Two-sided bounds on the ionization energies of PH₂Li

PH₂Li has the mirror plane yz, with z pointing from P to Li and the PH₂ bisector tilted by ω from −z towards +y. It has P–H = 1.44 Å, P–Li = 2.35 Å, ∠HPH = 92° and ω = 89°. Ĥ is the Coulomb Hamiltonian of 8 electrons (12 more are frozen) in 7 orbitals: 6a′² 2a″² 7a′² 8a′² of Hartree–Fock (RHF) in cc-pVDZ, and the span of their 3 most occupied MP2 natural virtuals. Its rounded integrals define a finite-basis problem, not the continuum one. Energies are in eV, with totals counted from E(RHF) = −349.344 Eh. The Fock levels are 6a′ −20.40 (62% on P), 2a″ −12.14 (55% on H), 7a′ −9.61 (73% on P), 8a′ −7.14 (88% on P), 3a″ 9.52 (57% on P), 9a′ 10.85 and 10a′ 13.33. Percentages are uncertified weights of orbitals on sets of like atoms and, below, of vectors in excitations i → a of the RHF determinant (only the largest are listed).

ψ is the lowest of 260 ¹A′ states (in Cs). Bound the vertical ionization energies I₁ ≤ I₂ ≤ …, counted within each symmetry, to ²A′ and ²A″ states of PH₂Li⁺ in the same orbitals, with trial spaces of up to n + 1 holes and n particles (1h, 2h1p, …) and sharp floors under higher levels. Bounds are rounded outwards. Widths are taken from the printed bounds; other table entries, intermediate steps and diagnostics use unrounded values.

As exceptions, the intervals for I + ε and comparisons between bounds come from the printed numbers. In the tables, the Ritz value θ₁ is an upper bound, and so is rounded up.

A converged Temple bound fixes ψ's energy at −1.1993. Counted from there, Ritz values θ_j are upper bounds on I_j. Let W be the Gram matrix of their residuals, with W₁₁ = σ₁². Let β_m be level m + 1, rounded down after an untimed diagonalization and proved by a Cholesky factorization, so that I_(m+1) ≥ β_m. If θ_m < β_m, the eigenvalues of the m×m matrix θ_j δ_jk − W_jk/√((β_m − θ_j)(β_m − θ_k)) are lower bounds on I₁ to I_m (Lehmann; Temple for m = 1).

²A′ has 404 states, beginning with 94% 8a′ hole, 93% 7a′ hole, 49% 8a′² → 9a′ and 62% 2a″ 8a′ → 3a″, and β₁ = 9.15, β₂ = 16.52 and β₃ = 18.02. The bare 8a′ hole has θ = 7.140 + 1.199, and 31% of its variance is from 2h1p terms; its largest part is 9.7% 2a″² 8a′ → 3a″². At 3h2p, θ₁ = 6.955, θ₂ = 9.202, W₁₁ = 1.889, W₂₂ = 2.559 and |W₁₂| = 0.3186. Temple gives I₁ ≥ 6.955 − 1.889/(9.15 − 6.955) ≈ 6.09. For m = 2 the diagonal is 6.955 − 1.889/9.565 = 6.76 and 9.202 − 2.559/7.318 = 8.85, and the coupling 0.3186/√(9.565×7.318) = 0.0381, so I₁ ≥ 6.75 and I₂ ≥ 8.85.
space | size | ms | θ₁ | σ₁ | I₁ ≥ (m = 1) | I₁ ≥ (m = 2) | I₁ ≥ (m = 3) | I₂ without β₁
1h | 3 | 0.9 | 8.34 | 6.25 | −39.86 | 2.93 | – | [3.66, 10.82]
2h1p | 29 | 0.8 | 7.74 | 5.07 | −10.47 | 4.66 | −43.14 | [6.25, 9.94]
3h2p | 127 | 2 | 6.96 | 1.37 | 6.09 | 6.75 | 6.25 | [8.85, 9.21]
4h3p | 277 | 5 | 6.929 | 0.789 | 6.647 | 6.863 | 6.871 | [9.091, 9.161]
5h4p | 375 | 11 | 6.9184 | 0.114 | 6.9125 | 6.9170 | 6.9172 | [9.1487, 9.1513]
6h5p | 401 | 14 | 6.9183 | 0.0311 | 6.9177 | 6.9181 | 6.9181 | [9.1507, 9.1510]
At 1h, m = 2 is 8.9 times as tight as Temple.

²A″ has 380 states, beginning with 93% 2a″ hole, 83% 8a′² → 3a″, 82% 7a′ 8a′ → 3a″ and 71% 7a′ 8a′ → 3a″, and β₁ = 15.66, β₂ = 16.70 and β₃ = 18.72. The bare 2a″ hole has θ = 12.138 + 1.199, and 30% of its variance is from 2h1p terms; its largest part is 14% 2a″ 7a′ 8a′ → 9a′ 10a′. At 2h1p, Temple gives I₁ ≥ 12.678 − 5.344²/(15.66 − 12.678) > 3.09.
space | size | ms | θ₁ | σ₁ | I₁ ≥ (m = 1) | I₁ ≥ (m = 2) | I₁ ≥ (m = 3)
1h | 1 | 0.8 | 13.34 | 6.43 | −4.48 | – | –
2h1p | 23 | 2 | 12.68 | 5.34 | 3.09 | −77.11 | −16.03
3h2p | 117 | 2 | 11.81 | 1.47 | 11.25 | 4.44 | 11.21
4h3p | 263 | 6 | 11.78 | 0.867 | 11.58 | 11.62 | 11.66
5h4p | 357 | 11 | 11.7650 | 0.101 | 11.7623 | 11.7629 | 11.7635
6h5p | 379 | 13 | 11.7649 | 0.0485 | 11.7642 | 11.7643 | 11.7645
At 5h4p, m = 3 is 1.8 times as tight as Temple. At 3h2p, m = 2 is 13 times looser than Temple.

The best bounds, including those from β, compare with Koopmans' theorem (ε is the Fock level, as rounded) as follows, for the distinct tabulated levels enclosed to within 2 eV:
state | largest part | I | width/I | Koopmans' −ε | I + ε
1 ²A′ | 94% 8a′ hole | [6.9181, 6.9183] | 0.0029% | 7.14 | [−0.2219, −0.2217]
2 ²A′ | 93% 7a′ hole | [9.1507, 9.1510] | 0.0033% | 9.61 | [−0.4593, −0.4590]
1 ²A″ | 93% 2a″ hole | [11.7645, 11.7649] | 0.0034% | 12.14 | [−0.3755, −0.3751]